Extending a lower bound as orbitals are added: 6 electrons in 6 orbitals of [1.1.1]propellane with its C2–C4 bond stretched to 1.80 Å

[1.1.1]propellane (C₅H₆, SMILES C1C23CC12C3, with its heavy atoms numbered from the left), with its C2–C4 bond stretched from 1.60 to 1.80 Å. Bond lengths in Å: C1–C4, C2–C5 1.54. We keep 6 electrons in 6 localized RHF/6-31G orbitals, and freeze the other 30. Filled in the mean field: 1 = σ(C1–C4), 2 = σ(C2–C5), 3 = σ*(C2–C4). Empty: 4 = σ*′(C2–C4), 5 = σ*(C2–C5), 6 = σ*(C1–C4).

Let a_p and b_p remove an up and a down electron from orbital p, and E_pq = a_p†a_q + b_p†b_q. Then H = Σ h_pq E_pq + ½ Σ (pq|rs) (E_pq E_rs − δ_qr E_ps) is defined by these rounded integrals, with h_pq = h_qp and (pq|rs) = (qp|rs) = (rs|pq). Any others are set to zero. That can drop small repulsion integrals, apart from their mean field, which we add to h. With that and the rounding, this H is only a model of the active space. Energies are in millihartree.
h11 = −2736, h22 = −2425, h33 = −2335, h44 = −1930, h55 = −1708, h66 = −1849, h12 = −67, h13 = 146, h14 = 40, h15 = −32, h16 = 132, h23 = −107, h24 = −114, h25 = −51, h26 = −9, h34 = −33, h35 = −33, h36 = −101, h45 = 58, h46 = −51, h56 = −28
(11|11) = 611, (11|22) = 305, (11|33) = 406, (11|44) = 396, (11|55) = 309, (11|66) = 580, (22|22) = 620, (22|33) = 282, (22|44) = 438, (22|55) = 562, (22|66) = 278, (33|33) = 490, (33|44) = 376, (33|55) = 298, (33|66) = 429, (44|44) = 519, (44|55) = 427, (44|66) = 375, (55|55) = 560, (55|66) = 287, (66|66) = 600
(13|13) = 42, (14|14) = 33, (16|16) = 139, (23|23) = 13, (24|24) = 28, (25|25) = 142, (34|34) = 89, (35|35) = 19, (36|36) = 36, (45|45) = 28, (46|46) = 17
(11|12) = −9, (11|13) = −66, (11|14) = −59, (11|15) = 25, (11|16) = 13, (11|23) = 8, (11|24) = 29, (11|25) = 8, (11|34) = −8, (11|35) = 19, (11|36) = 42, (11|46) = −11, (22|12) = 16, (22|13) = 29, (22|14) = 39, (22|15) = −12, (22|23) = 25, (22|24) = 18, (22|25) = 35, (22|26) = 9, (22|34) = 80, (22|35) = −37, (22|45) = 47, (33|13) = −20, (33|14) = −20, (33|15) = 9, (33|16) = −87, (33|24) = 19, (33|34) = −84, (33|35) = 44, (33|36) = 18, (33|45) = −25, (33|46) = 16, (44|13) = 17, (44|14) = 33, (44|15) = 10, (44|16) = −24, (44|24) = 30, (44|25) = 75, (44|34) = 56, (44|35) = 9, (44|36) = 13, (44|45) = 23, (55|12) = 16, (55|13) = 26, (55|14) = 32, (55|15) = −13, (55|16) = −11, (55|23) = 26, (55|24) = 11, (55|34) = 62, (55|35) = −34, (55|45) = 43, (66|12) = −8, (66|13) = −62, (66|14) = −63, (66|15) = 23, (66|24) = 27, (66|34) = −36, (66|35) = 27, (66|36) = 36, (66|45) = −16
(12|23) = 8, (12|25) = −13, (12|45) = 8, (13|14) = 17, (13|25) = 9, (13|34) = 17, (13|36) = −29, (13|46) = 9, (14|25) = 23, (14|34) = 27, (14|45) = 10, (16|25) = 14, (16|34) = 37, (16|35) = −16, (16|36) = −22, (16|45) = 11, (16|46) = −35, (16|56) = 11, (23|24) = 12, (23|25) = −25, (23|45) = 13, (24|35) = 10, (24|45) = 17, (25|34) = 41, (34|35) = −27, (34|45) = 24

We have numbered the empty orbitals roughly in order of falling occupation, from a preliminary diagonalization of the whole active space. We begin with orbitals 1 to 4, dropping every term of H that has another, and then bring back the others one at a time. H, E₀, the operators and the sums over orbitals always refer to the orbitals kept so far.

E₀ is the lowest energy of this finite-basis H for 6 electrons with total spin 0. ⟨H⟩ is linear in the moments γ_pq = ⟨E_pq⟩ and Γ(pq|rs) = ⟨E_pq E_rs⟩ − δ_qr γ_ps, the spin-free one- and two-electron reduced density matrices (RDMs). As H is real, we can take the state to be real, with γ_pq = γ_qp and Γ(pq|rs) = Γ(rs|pq) = Γ(qp|sr). Minimizing ⟨H⟩ over all values of the moments that meet a chosen set of necessary conditions is a semidefinite program, and gives a lower bound (the variational 2-RDM method, or bootstrap).

Our operators are the excitations E_pq, the triplet excitations M_pq = √6 b_p†a_q, the singlet pairs S_pq = b_q a_p + b_p a_q, the triplet pairs T_pq = √6 a_q a_p, the hole pairs S† and T†, and c_p = √2 a_p and c†. The square roots only clear fractions. Averaging a state over all directions of its spin leaves γ and Γ unchanged, so we always do so, for trial states too. Then γ and Γ determine the averages of our operators' products. Normal ordering gives
⟨E_pq†E_rs⟩ = δ_pr γ_qs + Γ(qp|rs)
⟨M_pq†M_rs⟩ = 3δ_pr γ_qs − Γ(qp|rs) − 2Γ(qs|rp)
⟨S_pq†S_rs⟩ = Γ(pr|qs) + Γ(ps|qr)
⟨T_pq†T_rs⟩ = Γ(pr|qs) − Γ(ps|qr)
For holes, add 2δ_pq w_rs + 2δ_rs w_pq − δ_ps w_rq − δ_rq w_ps to each Γ(pq|rs), where w = δ − γ.

The N-representability conditions that we impose are:
- Sum rules, two for the number of electrons and one for the total spin: Σ γ_pp = 6, Σ_r Γ(pq|rr) = 5γ_pq and Σ_r Γ(pr|rq) = −γ_pq.
- Box bounds: 0 ≤ γ_pp ≤ 2, 0 ≤ Γ(pp|qq) ≤ 4, and any other γ is within ±1 and Γ within ±2.
- ⟨A†A⟩ ≥ 0 for each single operator A above.
- The square O†O has ⟨O†O⟩ ≥ 0 for every real combination O of the operators in a chosen basis, so that their moment matrix ⟨A†B⟩ is positive semidefinite. It has a block for each type of operator, and the constant 1 counts as type E. Complete blocks give the P (S, T), Q (S†, T†) and G (E, M) conditions. With only two holes, as at the start, Q alone would already be exact.

This H is small enough to diagonalize, so we do that first. To make a trial state, we take the main kets of the exact lowest state, and optimize and round their amplitudes. This trial state, which we don't normalize, gives an upper bound. In its kets, pq creates the singlet pair a_p†b_q† + a_q†b_p†, and pp creates a_p†b_p†.
ψ = 500|11 22 33⟩ − 36|11 22 44⟩ + 14|13 22 44⟩ − 11|22 33 44⟩ − 10|11 33 44⟩ + 9|11 22 34⟩ − 3|11 23 44⟩
Its energy is U ≈ −9418.189, and its correlation energy, counted from its first ket, is 9.2. The orbitals hold 2.00, 2.00, 1.99 and 0.02 electrons, each rounded separately. By the gap we mean U minus the lower bound, and by a gain or loss a rise or fall of the lower bound. We also solve with complete blocks beforehand, and use that bound and E₀ to judge our progress and decide when to stop.

We start with the operators that come nearest to annihilating ψ, those whose ⟨A†A⟩ in ψ is under 0.7 times its average over all states with this number and spin:
Block E: all but the constant, E11, E22, E33, E41, E42 and E43
Block M: all but M41, M42 and M43
Block S: S14, S24, S34, S44
Block S†: all but S44†
Block T: T14, T24, T34
Block c: c4
Block c†: all but c4†
The bound is then −9825.

At each step we look for single operators or small groups that would rule out the current minimizer, and shortlist them, mainly by cheap estimates that use ψ. We try each candidate by solving again, and keep the one that raises the bound most per operator. Those that we show or work through are picked afterwards: the winner, and a sample that favours large gains and violations. Choices are made before rounding, and ties or very near ties are broken arbitrarily. Gains, losses and computed bounds follow from the rounded gaps, so a very small gain or loss shows as zero. Moments, matrix entries, weights and other diagnostics are each rounded from unrounded values, so they can disagree in the last digits, or show as zero when small. Numbers are computed in floating point unless they are called proved. Proved bounds are rounded outwards, and the windows between them come from the printed numbers, as do percentages. By the minimizer we mean the optimal moments, taken near their analytic centre if they aren't unique.

The dual solution is a certificate: it writes ⟨H⟩ as the bound plus nonnegative terms, such as weighted squares. A term's slack is its value in ψ, so the slacks add up to the gap and show where the bound, or ψ, falls short. In a tight certificate, an operator's square can therefore have a large weight only if the operator nearly annihilates ψ. A certificate's split into squares isn't unique, so squares that we quote in different places can come from different splits.

Step 1. The gap is 407. We try 28 candidates, and show 12.
Terms with most slack, taking at most one from each block: 89(2 + Γ(34|34)) has 165; 54(2 + Γ(14|34)) has 105.
(a) The minimizer has Γ(14|14) = −2 (−0.04 in ψ; coefficient 33 in ⟨H⟩, counting every term with this moment) and Γ(14|34) = −2 (−0.06 in ψ; coefficient 54 in ⟨H⟩). For A = S11†, B = S13† and C = S44†,
⟨A†A⟩ = 4 − 4γ11 + 2Γ(11|11) = 0
⟨A†B⟩ = −2γ13 + 2Γ(11|13) = 0, ⟨B†B⟩ = 2 − γ11 − γ33 + Γ(11|33) + Γ(13|31) = 0
⟨A†C⟩ = 2Γ(14|14) = −4, ⟨B†C⟩ = 2Γ(14|34) = −4, ⟨C†C⟩ = 4 − 4γ44 + 2Γ(44|44) = 4
So O = A + B + C has ⟨O†O⟩ = −12, against 3.6 in ψ.
Adding S44† would constrain Γ(34|34), Γ(14|34), Γ(14|14), Γ(24|24) and 2 more, whose box-bound terms have slack 165 + 105 + 65 + 55 + 3 = 393. It gains 407.
(b) The minimizer has Γ(14|14) = −2 (−0.04 in ψ; coefficient 33 in ⟨H⟩) and Γ(14|34) = −2 (−0.06 in ψ; coefficient 54 in ⟨H⟩). For A = M14, B = M34 and C = M41,
⟨A†A⟩ = 3γ44 − 2Γ(11|44) − Γ(14|41) = 0
⟨A†B⟩ = −2Γ(13|44) − Γ(14|43) = 0, ⟨B†B⟩ = 3γ44 − 2Γ(33|44) − Γ(34|43) = 0
⟨A†C⟩ = −3Γ(14|14) = 6, ⟨B†C⟩ = −3Γ(14|34) = 6, ⟨C†C⟩ = 3γ11 − 2Γ(11|44) − Γ(14|41) = 6
So O = A + B − C has ⟨O†O⟩ = −18, against 5.4 in ψ.
Adding M41 would constrain Γ(14|34), Γ(14|14), Γ(14|22), Γ(11|34) and 2 more, whose box-bound terms have slack 105 + 65 + 1 + 1 + 3 = 175. It gains 179.
(c) The minimizer has Γ(22|34) = 2 (0.07 in ψ; coefficient 160 in ⟨H⟩), Γ(23|42) = −1 (−0.03 in ψ; coefficient 24 in ⟨H⟩), Γ(22|33) = 4, Γ(22|44) = 0, Γ(23|32) = −2 and Γ(24|42) = 0. For O = T24 − 0.4 T23,
⟨O†O⟩ = [Γ(22|44) − Γ(24|42)] + 0.16[Γ(22|33) − Γ(23|32)] − 0.8[Γ(22|34) − Γ(23|42)] = 0.00 + 0.96 − 2.40 = −1.44, against 0.92 in ψ.
Adding T23 would constrain Γ(22|34), whose box-bound term has slack 1. It gains 4.
Gains from other candidates: E43 → 275; M43 → 285; S11 → 69; S11, S13 and S22 → 234; S12 → 4; S13, S22 and S33 → 338; S33 → 173; T12 → 4; c4† → 8.
We keep S44†, which puts a singlet pair into σ*′(C2–C4). To see why S33† and S44† go together, note that S33†|11 22 44⟩ = S44†|11 22 33⟩. These kets have amplitudes −36 and 500 in ψ, so they cancel in S33† + 0.072 S44†. Its square averages to 0 in ψ, against 0.021 for S33† alone. The new certificate has S44† in the square of S33† + 0.61 S13† + 0.37 S11† + 0.1 S44† + …, with weight 214, and its cross terms with S44† supply all of the coefficient 89 of Γ(34|34) in ⟨H⟩.

With 1 operator added, the gap is 0.060. We stop here, and accept this gap against the 0.053 that complete blocks would leave. We try removing each operator in turn, and drop 17 that add little. We keep these, with a gap of 0.061:
Complete blocks: S†
Block E: E12, E13, E14, E21, E23, E34
Block M: all but M22, M32, M41, M42 and M43

The sum-of-squares certificate for the conditions that we chose, rounded to rational numbers and verified in exact arithmetic, proves E₀ ≥ −9418.251.

With the trial state, we have proved −9418.251 ≤ E₀ ≤ −9418.189, a window of 0.062, or 0.67% of ψ's correlation energy. Our earlier diagonalization gave E₀ ≈ −9418.242, so the lower bound is off by 0.009 and the upper by 0.053.

Now bring back orbital 5, σ*(C2–C5). That can lower E₀, so the last lower bound need not hold.

As before, we first diagonalize H, solve with complete blocks, and make a trial state:
ψ = 500|11 22 33⟩ − 48|11 33 55⟩ − 40|11 22 44⟩ − 16|11 25 34⟩ + 15|11 22 45⟩ + 15|13 22 44⟩ + 13|11 22 34⟩ − 11|22 33 44⟩ − 10|11 33 44⟩ − 8|11 22 55⟩ − 8|11 24 35⟩ − 7|11 23 44⟩ − 6|14 25 33⟩ − 4|11 25 33⟩ + 4|11 33 45⟩ + 4|11 44 55⟩ − 3|11 23 55⟩ + 3|11 25 44⟩ − 3|12 33 44⟩ − 3|13 22 45⟩ − 2|11 22 35⟩ − 2|11 34 55⟩ + 2|12 33 45⟩ − 2|12 33 55⟩ − 2|13 44 55⟩ + |22 33 45⟩
Its energy is U ≈ −9439.866, and its correlation energy, counted from its first ket, is 31. The orbitals hold 2.00, 1.98, 1.98, 0.03 and 0.02 electrons, each rounded separately.

With the basis that we have, the bound is −13470.

No operator in the basis acts on the new orbital yet. So for as long as box bounds account for over 30% of the gap, we try whole classes of operators that do, and keep the class that gains most per operator if it closes at least a fifth of the gap. The gap is 4030.
Slack in each block or other part of the certificate, leaving out any that rounds to zero: box bounds 4008, single operators 6, M 5, S† 11.
Terms with most slack: 130(2 + Γ(25|44)) has 259; 142(2 + Γ(25|25)) has 257; 94(2 + Γ(22|45)) has 187.
The off-diagonal moments that lower the minimizer's energy most, relative to ψ, are Γ(25|44) = −2 (0.00 in ψ; coefficient 150 in ⟨H⟩), Γ(25|25) = −2 (−0.19 in ψ; coefficient 142 in ⟨H⟩) and Γ(22|45) = −2 (−0.02 in ψ; coefficient 94 in ⟨H⟩).
add | gain
E15, E25, E35, E45 | 892
E15, E25, E35, E45, E51, E52, E53, E54, E55 | 2649
E51, E52, E53, E54 | 858
M15, M25, M35, M45 | 2415
M15, M25, M35, M45, M51, M52, M53, M54, M55 | 3900
M51, M52, M53, M54 | 2178
S15, S25, S35, S45, S55 | 511
S15†, S25†, S35†, S45†, S55† | 2777
T15, T25, T35, T45 | 0
T15†, T25†, T35†, T45† | 0
We keep M15, M25, M35 and M45.

The gap is 1615.
Terms with most slack: 142(2 + Γ(25|25)) has 257; 120(2 + Γ(25|44)) has 240.
Off the diagonal, the energy is lowered most by Γ(25|44) = −2 (0.00 in ψ; coefficient 150 in ⟨H⟩), Γ(25|25) = −2 (−0.19 in ψ; coefficient 142 in ⟨H⟩), Γ(25|43) = −2 (0.02 in ψ; coefficient 82 in ⟨H⟩) and Γ(25|34) = −2 (−0.09 in ψ; coefficient 82 in ⟨H⟩).
add | gain
E15, E25, E35, E45 | 186
E15, E25, E35, E45, E51, E52, E53, E54, E55 | 1192
E51, E52, E53, E54 | 672
M51, M52, M53, M54 | 1329
M51, M52, M53, M54, M55 | 1485
S15, S25, S35, S45, S55 | 306
S15†, S25†, S35†, S45†, S55† | 1241
T15, T25, T35, T45 | 0
T15†, T25†, T35†, T45† | 0
We keep M51, M52, M53 and M54.

The gap is 286.2.
Slack by part: box bounds 139, single operators 3, M 117, S† 27.
Terms with most slack: 70(2 + Γ(22|25)) has 139; the square of M24 − 0.5 M23 − 0.49 M34 − 0.38 M53 + … with weight 51 has 56.
Off the diagonal, the energy is lowered most by Γ(22|25) = −2 (−0.02 in ψ; coefficient 70 in ⟨H⟩), Γ(25|34) = −1.17 (−0.09 in ψ; coefficient 82 in ⟨H⟩) and Γ(25|25) = −0.55 (−0.19 in ψ; coefficient 142 in ⟨H⟩).
add | gain
E15, E25, E35, E45 | 26.1
E15, E25, E35, E45, E51, E52, E53, E54, E55 | 231.0
E51, E52, E53, E54 | 63.6
M55 | 156.4
S15, S25, S35, S45, S55 | 130.9
S15†, S25†, S35†, S45†, S55† | 197.2
T15, T25, T35, T45 | 5.3
T15†, T25†, T35†, T45† | 11.1
We keep M55, which flips the spin in σ*(C2–C5).

Step 1. The gap is 129.8. We try 35 candidates.
Terms with most slack: the square of M24 − 0.59 M34 − 0.54 M13 + 0.49 M25 + … with weight 38 has 58; the square of S33† + 0.92 S13† + 0.77 S14† + 0.67 S34† + … with weight 34 has 18.
Off the diagonal, the energy is lowered most by Γ(25|34) = −1.13 (−0.09 in ψ; coefficient 82 in ⟨H⟩), Γ(25|25) = −0.54 (−0.19 in ψ; coefficient 142 in ⟨H⟩) and Γ(14|25) = −0.89 (−0.05 in ψ; coefficient 46 in ⟨H⟩).
As a check, we then solve for each operator not yet in block E, with these gains: the constant → 0.0; E11 → 0.0; E15 → 0.4; E22 → 0.0; E24 → 3.5; E25 → 5.8; E31 → 0.0; E32 → 1.3; E33 → 0.1; E35 → 0.3; E41 → 0.0; E42 → 0.1; E43 → 1.1; E44 → 0.1; E45 → 7.7; E51 → 0.0; E52 → 46.0; E53 → 0.6; E54 → 5.0; E55 → 0.1.
And for each not yet in block M: M22 → 0.0; M32 → 39.8; M41 → 6.0; M42 → 31.5; M43 → 14.2.
And for each not yet in block S†: S15† → 2.6; S25† → 8.3; S35† → 23.7; S45† → 13.7; S55† → 14.5.
The best of these is also the best of our candidates. We keep E52, which moves an electron from σ(C2–C5) to σ*(C2–C5).

If a square averages to −v at the minimizer, forcing it up to zero should raise the bound by about kv²/2, where k is its stiffness. A new operator often gains more than that, since it allows other squares too. One extra solve gives the stiffness of every square: 1/k = gᵀ(∇²Φ)⁻¹g, where g is the gradient of that average with respect to the independent moments, and Φ = −μ Σ log det is the interior-point solver's barrier, summed over the blocks and scalar inequalities, at the central path's point with μ = gap/200. These estimates can be a poor guide, so we leave them out at steps where box bounds account for much of the gap.

Step 2. The gap is 83.8. We try 33 candidates, and show 8.
Terms with most slack: the square of E34 + 0.68 E14 + 0.42 E52 − 0.33 E23 + … with weight 71 has 21; the square of M25 − 0.71 M23 − 0.58 M55 − 0.45 M33 + … with weight 38 has 20.
(a) The minimizer has Γ(34|35) = 0.42 (0.06 in ψ; coefficient −54 in ⟨H⟩) and Γ(34|34) = −0.39 (−0.16 in ψ; coefficient 89 in ⟨H⟩). For A = M35, B = M34, C = M43 and D = M53,
⟨A†A⟩ = 3γ55 − 2Γ(33|55) − Γ(35|53) = 0.14
⟨A†B⟩ = 3γ45 − 2Γ(33|45) − Γ(34|53) = −0.20, ⟨B†B⟩ = 3γ44 − 2Γ(33|44) − Γ(34|43) = 0.40
⟨A†C⟩ = −3Γ(34|35) = −1.25, ⟨B†C⟩ = −3Γ(34|34) = 1.18, ⟨C†C⟩ = 3γ33 − 2Γ(33|44) − Γ(34|43) = 5.32
⟨A†D⟩ = −3Γ(35|35) = 0.69, ⟨B†D⟩ = −3Γ(34|35) = −1.25, ⟨C†D⟩ = −2Γ(33|45) − Γ(34|53) = 0.01, ⟨D†D⟩ = 3γ33 − 2Γ(33|55) − Γ(35|53) = 5.33
So O = A − 0.8B + 0.4C − 0.3D has ⟨O†O⟩ = −0.72, against 1.0 in ψ.
Adding M43 would give the enlarged matrix the lowest eigenvalue −0.51, whose eigenvector's square has stiffness 64, which suggests a gain of 8.3. It gains 11.1.
(b) The minimizer has Γ(25|34) = −0.55 (−0.09 in ψ; coefficient 82 in ⟨H⟩), Γ(25|43) = −0.14 (0.02 in ψ; coefficient 82 in ⟨H⟩), Γ(25|25) = −0.46 (−0.19 in ψ; coefficient 142 in ⟨H⟩), γ22 = 1.88, γ44 = 0.20, γ55 = 0.12, Γ(25|52) = 0 and Γ(34|43) = −0.03. For O = E25 + E34 + 0.5 E52,
⟨O†O⟩ = [γ55 + Γ(25|52)] + [γ44 + Γ(34|43)] + 0.25[γ22 + Γ(25|52)] + 2Γ(25|43) + Γ(25|25) + Γ(25|34) = 0.12 + 0.17 + 0.47 − 0.28 − 0.46 − 0.55 = −0.53, against 0.30 in ψ.
Adding E25 would give eigenvalue −0.25 and stiffness 370, so we expect 12. It gains 24.5.
Gains from other candidates: E41 → 2.8; E51 → 1.2; M32 → 23.1; M42 → 10.4; S22, S33 and S55 → 7.8; S45† → 17.1.
We keep E25, which moves an electron from σ*(C2–C5) to σ(C2–C5). Since E25 puts an electron into the nearly full σ(C2–C5), it nearly annihilates ψ, and its square averages to only 0.025 there. The new certificate has E25 in the square of E25 + 0.56 E34 + 0.45 E14 + 0.36 E52 + …, with weight 126, and its cross terms with E25 supply 91 of the coefficient 142 of Γ(25|25) in ⟨H⟩.

Step 3. The gap is 59.3. We try 33 candidates, and show 8.
Slack by part: E 19, M 26, S† 14.
Off the diagonal, the energy is lowered most by Γ(25|25) = −0.37 (−0.19 in ψ; coefficient 142 in ⟨H⟩), Γ(25|34) = −0.33 (−0.09 in ψ; coefficient 82 in ⟨H⟩) and Γ(34|34) = −0.35 (−0.16 in ψ; coefficient 89 in ⟨H⟩).
add | lowest eigenvector of the enlarged matrix | eigenvalue −v | eigenvector's square in ψ | k | kv²/2 | gain
E24 | 0.6 E34 + 0.6 E24 − 0.3 E23 − 0.3 E21 + … | −0.016 | 0.052 | 1000 | 0.1 | 0.6
E43 | 0.7 E25 + 0.5 E34 + 0.3 E14 + 0.2 E43 + … | −0.11 | 0.088 | 1900 | 11 | 12.3
E44 | 0.6 E25 − 0.4 E23 + 0.4 E44 + 0.4 E34 + … | −0.045 | 0.066 | 1300 | 1.3 | 5.0
E45 | 0.6 E45 − 0.5 E25 + 0.4 E23 + 0.3 E12 + … | −0.047 | 0.044 | 1000 | 1.1 | 3.3
M32 | 0.7 M25 + 0.7 M32 + 0.2 M23 − 0.1 M12 + … | −0.46 | 0.041 | 50 | 5.3 | 11.4
M43 | 0.6 M35 − 0.5 M34 + 0.3 M43 − 0.2 M14 + … | −0.39 | 0.41 | 130 | 10 | 12.2
S45† | 0.8 S33† − 0.4 S23† − 0.3 S45† − 0.2 S12† + … | −0.29 | 0.19 | 340 | 14 | 16.1
T24, T25 | 0.9 T25 + 0.5 T24 | −0.094 | 0.0035 | 560 | 2.5 | 5.7
We keep S45†, which puts a singlet pair into σ*′(C2–C4) and σ*(C2–C5).

Step 4. The gap is 43.2. We try 31 candidates, and show 11.
Terms with most slack: the square of E25 + 0.74 E34 − 0.54 E23 + 0.42 E14 + … with weight 104 has 17; the square of S33† + 0.92 S13† + 0.46 S22† + 0.46 S11† + … with weight 55 has 8; the square of M23 + 0.85 M54 − 0.69 M24 − 0.51 M34 + … with weight 24 has 6.
(a) The minimizer has Γ(23|25) = 0.19 (0.00 in ψ; coefficient −50 in ⟨H⟩) and Γ(25|34) = −0.31 (−0.09 in ψ; coefficient 82 in ⟨H⟩). For A = E23, B = E34, C = E54 and D = E52,
⟨A†A⟩ = γ33 + Γ(23|32) = 0.056
⟨A†B⟩ = Γ(23|43) = 0.006, ⟨B†B⟩ = γ44 + Γ(34|43) = 0.094
⟨A†C⟩ = Γ(23|45) = −0.052, ⟨B†C⟩ = Γ(34|45) = 0.031, ⟨C†C⟩ = γ44 + Γ(45|54) = 0.10
⟨A†D⟩ = Γ(23|25) = 0.192, ⟨B†D⟩ = Γ(25|34) = −0.31, ⟨C†D⟩ = γ24 + Γ(25|54) = 0.07, ⟨D†D⟩ = γ22 + Γ(25|52) = 1.93
So O = A − 0.8B + 0.7C − 0.3D has ⟨O†O⟩ = −0.072, against 0.16 in ψ.
Adding E54 would give eigenvalue −0.040 and stiffness 770, so we expect 0.6. It gains 2.3.
(b) The minimizer has Γ(23|54) = −0.05 (−0.01 in ψ; coefficient 26 in ⟨H⟩) and γ55 = 0.07 (0.02 in ψ). For A = S25† and B = S34†,
⟨A†A⟩ = 2 − γ22 − γ55 + Γ(22|55) + Γ(25|52) = 0.005
⟨A†B⟩ = Γ(23|54) + Γ(24|53) = −0.031, ⟨B†B⟩ = 2 − γ33 − γ44 + Γ(33|44) + Γ(34|43) = 0.026
So O = A + 0.7B has ⟨O†O⟩ = −0.026, against 0.0064 in ψ.
Adding S25† would give eigenvalue −0.047 and stiffness 1500, so we expect 1.7. It gains 3.7.
(c) The minimizer has Γ(23|25) = 0.19 (0.00 in ψ; coefficient −50 in ⟨H⟩), γ22 = 1.93, γ55 = 0.07, Γ(22|33) = 3.77, Γ(22|55) = 0.00, Γ(23|32) = −1.86 and Γ(25|52) = 0.00. For O = M32 + 0.9 M25,
⟨O†O⟩ = [3γ22 − 2Γ(22|33) − Γ(23|32)] + 0.81[3γ55 − 2Γ(22|55) − Γ(25|52)] − 5.4Γ(23|25) = 0.11 + 0.17 − 1.03 = −0.75, against 0.11 in ψ.
Adding M32 would give eigenvalue −0.55 and stiffness 53, so we expect 8.0. It gains 11.7.
Gains from other candidates: E31 → 0.7; E43 → 8.9; E45 → 2.2; M43 → 2.3; S22, S35 and S55 → 4.8; S35† → 8.3; S55† → 5.8; T24 and T25 → 3.5.
We keep M32, which moves an electron from σ(C2–C5) to σ*(C2–C4) and flips its spin. The operator M32 − 2.7 M12 puts an electron into the combination of orbitals φ3 − 2.7φ1 (where φ_p is orbital p), which already holds 2.00 electrons. So its square averages to only 0.015 in ψ, against 0.061 for M32 alone. The new certificate has M32 in the square of M32 − 0.63 M33 + 0.55 M35 − 0.49 M12 + …, with weight 36, and its cross terms with M32 supply −135 of the coefficient −214 of γ23 in ⟨H⟩.

In tables, O combines the new operators, and perhaps some already in the basis, so that its square has a negative average at the minimizer.

Steps 5 to 11, showing only what we keep:
step | gap | add | O | ⟨O†O⟩ | in ψ | gain
5 | 31.5 | E43 | E25 + 0.7 E34 + 0.3 E43 + 0.3 E52 | −0.13 | 0.14 | 11.4
6 | 20.13 | S55† | S22† + 0.2 S55† + 0.1 S44† | −0.057 | 0.069 | 5.45
7 | 14.68 | E41 | E25 + 0.8 E14 + 0.2 E52 + 0.1 E41 + 0.1 E43 | −0.017 | 0.023 | 2.09
8 | 12.59 | S35† | S34† − 0.6 S35† − 0.5 S33† | −0.019 | 0.0043 | 1.66
9 | 10.93 | E44 | E25 + 0.3 E44 + 0.13 E52 + 0.06 E43 | −0.0070 | 0.0082 | 1.01
10 | 9.92 | E22, E33, E54, E55 | E55 + 0.8 E22 − 0.8 E33 − 0.7 E44 + 0.6 E54 | −0.066 | 0.011 | 4.18
11 | 5.74 | M43 | M34 + 0.6 M24 + 0.6 M55 − 0.5 M45 − 0.1 M43 | −0.023 | 0.025 | 0.60

With 23 operators added, the gap is 5.14. We stop here to keep the program small. We try removing each operator in turn, and drop E21 and M51, which add little. The gap is then 5.23.

The sum-of-squares certificate for the conditions that we chose, rounded to rational numbers and verified in exact arithmetic, proves E₀ ≥ −9445.10.

With the trial state, we have proved −9445.10 ≤ E₀ ≤ −9439.86, a window of 5.24, or 17% of ψ's correlation energy. Our earlier diagonalization gave E₀ ≈ −9440.03, so the lower bound is off by 5.07 and the upper by 0.17.

Now bring back orbital 6, σ*(C1–C4).

As before, we first diagonalize H, solve with complete blocks, and make a trial state:
ψ = 200|11 22 33⟩ − 19|11 33 55⟩ − 16|11 22 44⟩ − 15|22 33 66⟩ + 6|11 22 45⟩ − 6|11 25 34⟩ + 6|13 22 44⟩ + 5|11 22 34⟩ − 4|11 22 66⟩ − 4|11 33 44⟩ − 4|16 22 34⟩ − 4|22 33 44⟩ − 3|11 22 55⟩ − 3|11 24 35⟩ − 3|14 25 33⟩ − 2|11 23 44⟩ − 2|11 25 33⟩ + 2|11 33 45⟩ + 2|11 44 55⟩ − 2|13 22 66⟩ + 2|16 22 35⟩ + 2|22 44 66⟩ − |11 22 46⟩ − |11 23 55⟩ + |11 25 44⟩ − |12 33 44⟩ − |13 22 45⟩ − |13 44 55⟩ − |16 25 33⟩ + |33 55 66⟩
Its energy is U ≈ −9454.543, and its correlation energy, counted from its first ket, is 46. The orbitals hold 1.98, 1.98, 1.97, 0.03, 0.02 and 0.01 electrons, each rounded separately.

With the basis that we have, the bound is −12446.

The gap is 2991.
Off the diagonal, the energy is lowered most by Γ(16|33) = 2 (0.00 in ψ; coefficient −174 in ⟨H⟩), γ16 = −1 (0.00 in ψ; coefficient 264 in ⟨H⟩), Γ(16|16) = −2 (−0.15 in ψ; coefficient 139 in ⟨H⟩) and Γ(11|36) = −2 (0.00 in ψ; coefficient 84 in ⟨H⟩).
add | gain
E16, E26, E36, E46, E56 | 1295
E16, E26, E36, E46, E56, E61, E62, E63, E64, E65, E66 | 2487
E61, E62, E63, E64, E65 | 1120
M16, M26, M36, M46, M56 | 1554
M16, M26, M36, M46, M56, M61, M62, M63, M64, M65, M66 | 2831
M61, M62, M63, M64, M65 | 1472
S16, S26, S36, S46, S56, S66 | 196
S16†, S26†, S36†, S46†, S56†, S66† | 1399
T16, T26, T36, T46, T56 | 64
T16†, T26†, T36†, T46†, T56† | 28
We keep M16, M26, M36, M46 and M56.

The gap is 1437.
Slack by part: box bounds 1328, single operators 5, E 38, M 50, S† 16.
Terms with most slack: 139(2 + Γ(16|16)) has 258; 74(2 + Γ(16|34)) has 142; 70(2 − Γ(16|46)) has 140.
Off the diagonal, the energy is lowered most by Γ(16|33) = 2 (0.00 in ψ; coefficient −174 in ⟨H⟩), Γ(16|16) = −2 (−0.15 in ψ; coefficient 139 in ⟨H⟩) and γ36 = 1.00 (0.00 in ψ; coefficient −202 in ⟨H⟩).
add | gain
E16, E26, E36, E46, E56 | 668
E16, E26, E36, E46, E56, E61, E62, E63, E64, E65, E66 | 1325
E61, E62, E63, E64, E65 | 603
M61, M62, M63, M64, M65 | 1148
M61, M62, M63, M64, M65, M66 | 1277
S16, S26, S36, S46, S56, S66 | 284
S16†, S26†, S36†, S46†, S56†, S66† | 953
T16, T26, T36, T46, T56 | 70
T16†, T26†, T36†, T46†, T56† | 6
We keep M61, M62, M63, M64 and M65.

Step 1. The gap is 288.8. We try 30 candidates.
Off the diagonal, the energy is lowered most by Γ(16|34) = −1.43 (−0.08 in ψ; coefficient 74 in ⟨H⟩), Γ(22|45) = −0.94 (−0.02 in ψ; coefficient 94 in ⟨H⟩), Γ(16|33) = 0.43 (0.00 in ψ; coefficient −174 in ⟨H⟩) and Γ(16|16) = −0.58 (−0.15 in ψ; coefficient 139 in ⟨H⟩).
As a check, we then solve for each operator not yet in block E, with these gains: the constant → 145.8; E11 → 74.7; E15 → 4.2; E16 → 122.6; E21 → 1.0; E24 → 56.3; E26 → 37.9; E31 → 0.8; E32 → 2.5; E35 → 40.7; E36 → 29.2; E42 → 23.1; E45 → 15.1; E46 → 2.7; E51 → 1.2; E53 → 30.3; E56 → 0.4; E61 → 112.3; E62 → 42.7; E63 → 22.1; E64 → 9.6; E65 → 7.3; E66 → 121.9.
And for each not yet in block M: M22 → 129.0; M41 → 19.1; M42 → 6.5; M51 → 9.6; M66 → 129.0.
And for each not yet in block S†: S15† → 5.0; S16† → 12.7; S25† → 64.1; S26† → 46.0; S36† → 1.8; S46† → 3.4; S56† → 0.7; S66† → 26.3.
The best of these is also the best of our candidates. We keep the constant.

Step 2. The gap is 143.0. We try 29 candidates, and show 7.
Slack by part: box bounds 36, single operators 2, E 10, M 86, S† 9.
Off the diagonal, the energy is lowered most by Γ(16|34) = −0.95 (−0.08 in ψ; coefficient 74 in ⟨H⟩), Γ(22|26) = −2 (0.00 in ψ; coefficient 18 in ⟨H⟩) and Γ(16|16) = −0.34 (−0.15 in ψ; coefficient 139 in ⟨H⟩).
add | O | ⟨O†O⟩ | in ψ | gain
E16 | E16 + 0.4 E43 | −0.42 | 0.27 | 46.9
E26 | E26 + 0.7 E22 − 0.5 E33 | −2.6 | 0.19 | 37.2
M22 | M22 − M26 | −12 | <0.1 | 53.2
M41 | M14 + 0.8 M36 − 0.3 M41 − 0.3 M63 | −0.32 | 0.83 | 12.1
M66 | M26 + M66 | −12 | <0.1 | 53.2
S26, S66 | S26 − S66 | −7.8 | 0.04 | 35.3
S26† | S22† + S26† | −7.8 | 0.06 | 39.5
We keep M22, which flips the spin in σ(C2–C5).

Steps 3 to 12, showing only what we keep:
step | gap | add | O | ⟨O†O⟩ | in ψ | gain
3 | 89.8 | E16 | E16 + 0.4 E43 | −0.36 | 0.27 | 40.2
4 | 49.6 | E53 | E16 − 0.3 E53 | −0.16 | 0.17 | 13.5
5 | 36.1 | E61 | E16 + 0.6 E34 + 0.2 E43 + 0.2 E61 | −0.075 | 0.054 | 13.6
6 | 22.50 | S66† | S11† + S33† + 0.2 S44† + 0.2 S66† | −0.17 | 0.093 | 4.49
7 | 18.01 | E64 | E13 + 0.8 E64 + 0.4 E44 − 0.3 E12 − 0.3 E55 | −0.029 | 0.025 | 2.24
8 | 15.77 | E31 | E25 + 0.5 E31 + 0.3 E44 + 0.1 E52 + 0.06 E41 + 0.05 E43 | −0.010 | 0.0074 | 1.56
9 | 14.21 | E35 | E16 − E35 + 0.1 E43 + 0.1 E61 | −0.027 | 0.0059 | 0.95
10 | 13.26 | E11 | E25 + 0.2 E11 − 0.2 E33 + 0.11 E52 + 0.05 E43 + 0.04 E41 | −0.0025 | 0.0039 | 0.84
11 | 12.42 | E15 | E15 + 0.7 E16 − 0.4 E34 + 0.05 E61 | −0.012 | 0.0020 | 0.54
12 | 11.88 | E24, E42, E45 | E24 + 0.5 E45 + 0.3 E25 + 0.3 E44 − 0.3 E55 + 0.06 E42 | −0.012 | 0.013 | 1.51

With 24 operators added, the gap is 10.37. We stop here to keep the program small. We try removing each operator in turn, and drop M45, M62, S14† and S24†, which add little. The gap is then 10.68.

The sum-of-squares certificate for the conditions that we chose, rounded to rational numbers and verified in exact arithmetic, proves E₀ ≥ −9465.23. These are some of its main squares:
weight | operator | slack
524 | E55 + 0.94 E22 + 0.59 E44 − 2.88 + … | 1.1
346 | E16 − 0.21 E33 + 0.18 E34 + 0.34 + … | 0.9
340 | E25 + 0.19 E44 + 0.14 E34 − 0.28 + … | 0.5
123 | E34 + 0.55 E14 + 0.31 E44 − 0.46 + … | 0.6
106 | S22† + 0.25 S23† − 0.13 S12† + 0.11 S55† + … | 0.6
The sum E22 + E55 counts the electrons in σ(C2–C5) and σ*(C2–C5) together, and that number fluctuates much less than its parts: its variance is 0.0051 in ψ, against 0.042 for E55 alone.

With the trial state, we have proved −9465.23 ≤ E₀ ≤ −9454.54, a window of 10.69, or 23% of ψ's correlation energy. Our earlier diagonalization gave E₀ ≈ −9455.64, so the lower bound is off by 9.59 and the upper by 1.10.

Here is a summary, with the gaps that complete blocks would leave, alone and with the T1 and T2 conditions (⟨O†O + OO†⟩ ≥ 0 for every cubic O):
orbitals | operators kept | gap | with P, Q and G | with T1 and T2 too
4 | 27 | 0.061 | 0.053 | 0.053
5 | 48 | 5.23 | 1.178 | 0.168
6 | 68 | 10.68 | 5.13 | 1.148